Two-sided bounds on the ionization energies of HCCNa

HCCNa is linear, in the order H–C–C′–Na along z. It has C–H = 1.08 Å, C–C′ = 1.23 Å and C′–Na = 2.21 Å. Ĥ is the Coulomb Hamiltonian of 10 electrons (14 more are frozen) in 9 orbitals: 6σ² 7σ² 8σ² 2π⁴ of Hartree–Fock (RHF) in cc-pVDZ, and the span of their 4 most occupied MP2 natural virtuals. Its rounded integrals define a finite-basis problem, not the continuum one. Energies are in eV, with totals counted from E(RHF) = −238.098 Eh. The Fock levels are 6σ −24.79 (48% on C), 7σ −17.25 (56% on C), 8σ −10.31 (78% on C′), 2π −8.11 (53% on C), 3π 10.99 (53% on C′), 9σ 14.48 and 10σ 23.16 (50% on C). Percentages are uncertified weights of orbitals on atoms and, below, of vectors in excitations i → a of the RHF determinant (only the largest are listed).

ψ is the lowest of 1436 ¹A₁ states (in C₂v). Bound the vertical ionization energies I₁ ≤ I₂ ≤ …, counted within each symmetry, to ²B₂ and ²A₁ states of HCCNa⁺ in the same orbitals, with trial spaces of up to n + 1 holes and n particles (1h, 2h1p, …) and sharp floors under higher levels. Bounds are rounded outwards. Widths are taken from the printed bounds; other table entries, intermediate steps and diagnostics use unrounded values.

As exceptions, the intervals for I + ε and comparisons between bounds come from the printed numbers. In the tables, the Ritz value θ₁ is an upper bound, and so is rounded up.

A converged Temple bound fixes ψ's energy at −3.1697. Counted from there, Ritz values θ_j are upper bounds on I_j. Let W be the Gram matrix of their residuals, with W₁₁ = σ₁². Let β_m be level m + 1, rounded down after an untimed diagonalization and proved by a Cholesky factorization, so that I_(m+1) ≥ β_m. If θ_m < β_m, the eigenvalues of the m×m matrix θ_j δ_jk − W_jk/√((β_m − θ_j)(β_m − θ_k)) are lower bounds on I₁ to I_m (Lehmann; Temple for m = 1).

²B₂ has 2200 states, beginning with 91% 2π hole, 94% 2π² → 3π, 95% 2π² → 3π and 91% 2π² → 3π, and β₁ = 15.77, β₂ = 16.94 and β₃ = 17.83. The bare 2π hole has θ = 8.107 + 3.170, and 14% of its variance is from 2h1p terms; its largest part is 22% 2π³ → 3π². At 4h3p, θ₁ = 8.367, θ₂ = 15.810, W₁₁ = 7.221, W₂₂ = 2.863 and |W₁₂| = 0.2014. Temple gives I₁ ≥ 8.367 − 7.221/(15.77 − 8.367) ≈ 7.39. For m = 2 the diagonal is 8.367 − 7.221/8.573 = 7.52 and 15.810 − 2.863/1.130 = 13.28, and the coupling 0.2014/√(8.573×1.130) = 0.0647, so I₁ ≥ 7.52 and I₂ ≥ 13.27.
space | size | ms | θ₁ | σ₁ | I₁ ≥ (m = 1) | I₁ ≥ (m = 2) | I₁ ≥ (m = 3) | I₂ without β₁
1h | 1 | 7 | 11.28 | 10.9 | −15.36 | – | – | –
2h1p | 26 | 20 | 10.52 | 9.90 | −8.13 | – | – | ≤ 17.40
3h2p | 200 | 22 | 8.45 | 3.50 | 6.77 | −250 | −1335 | [7.01, 16.77]
4h3p | 725 | 73 | 8.37 | 2.69 | 7.39 | 7.52 | 7.60 | [14.39, 15.82]
5h4p | 1475 | 470 | 8.277 | 0.587 | 8.231 | 8.237 | 8.240 | [15.26, 15.79]
6h5p | 2000 | 1500 | 8.275 | 0.333 | 8.259 | 8.261 | 8.263 | [15.7637, 15.7726]
At 6h5p, m = 3 is 1.3 times as tight as Temple. At 3h2p, m = 3 is 800 times looser than Temple.

²A₁ has 2308 states, beginning with 84% 8σ hole, 73% 7σ hole, 71% 8σ 2π → 3π and 92% 8σ 2π → 3π, and β₁ = 15.35, β₂ = 17.05 and β₃ = 18.07. The bare 8σ hole has θ = 10.314 + 3.170, and 32% of its variance is from 2h1p terms; its largest part is 30% 8σ 2π² → 3π². At 3h2p, Temple gives I₁ ≥ 9.398 − 5.411²/(15.35 − 9.398) ≈ 4.47.
space | size | ms | θ₁ | σ₁ | I₁ ≥ (m = 1) | I₁ ≥ (m = 2) | I₁ ≥ (m = 3) | I₂ without β₁
1h | 3 | 22 | 13.49 | 13.3 | −80.89 | – | – | ≤ 20.42
2h1p | 37 | 21 | 11.31 | 9.83 | −12.57 | – | – | ≤ 17.91
3h2p | 229 | 26 | 9.40 | 5.41 | 4.47 | −15.12 | – | [5.64, 15.97]
4h3p | 767 | 79 | 9.05 | 2.89 | 7.72 | 7.98 | 7.51 | [9.26, 15.50]
5h4p | 1541 | 670 | 8.95 | 1.33 | 8.66 | 8.71 | 8.74 | [14.49, 15.39]
6h5p | 2079 | 1800 | 8.923 | 0.367 | 8.901 | 8.905 | 8.907 | [15.265, 15.360]
At 5h4p, m = 3 is 1.4 times as tight as Temple. At 3h2p, m = 2 is 5.0 times looser than Temple.

The best bounds, including those from β, compare with Koopmans' theorem (ε is the Fock level, as rounded) as follows, for the distinct tabulated levels enclosed to within 2 eV:
state | largest part | I | width/I | Koopmans' −ε | I + ε
1 ²B₂ | 91% 2π hole | [8.263, 8.275] | 0.15% | 8.11 | [0.153, 0.165]
1 ²A₁ | 84% 8σ hole | [8.907, 8.923] | 0.18% | 10.31 | [−1.403, −1.387]
2 ²A₁ | 73% 7σ hole | [15.35, 15.360] | 0.065% | 17.25 | [−1.900, −1.890]
2 ²B₂ | 94% 2π² → 3π | [15.77, 15.7726] | 0.016% | – | –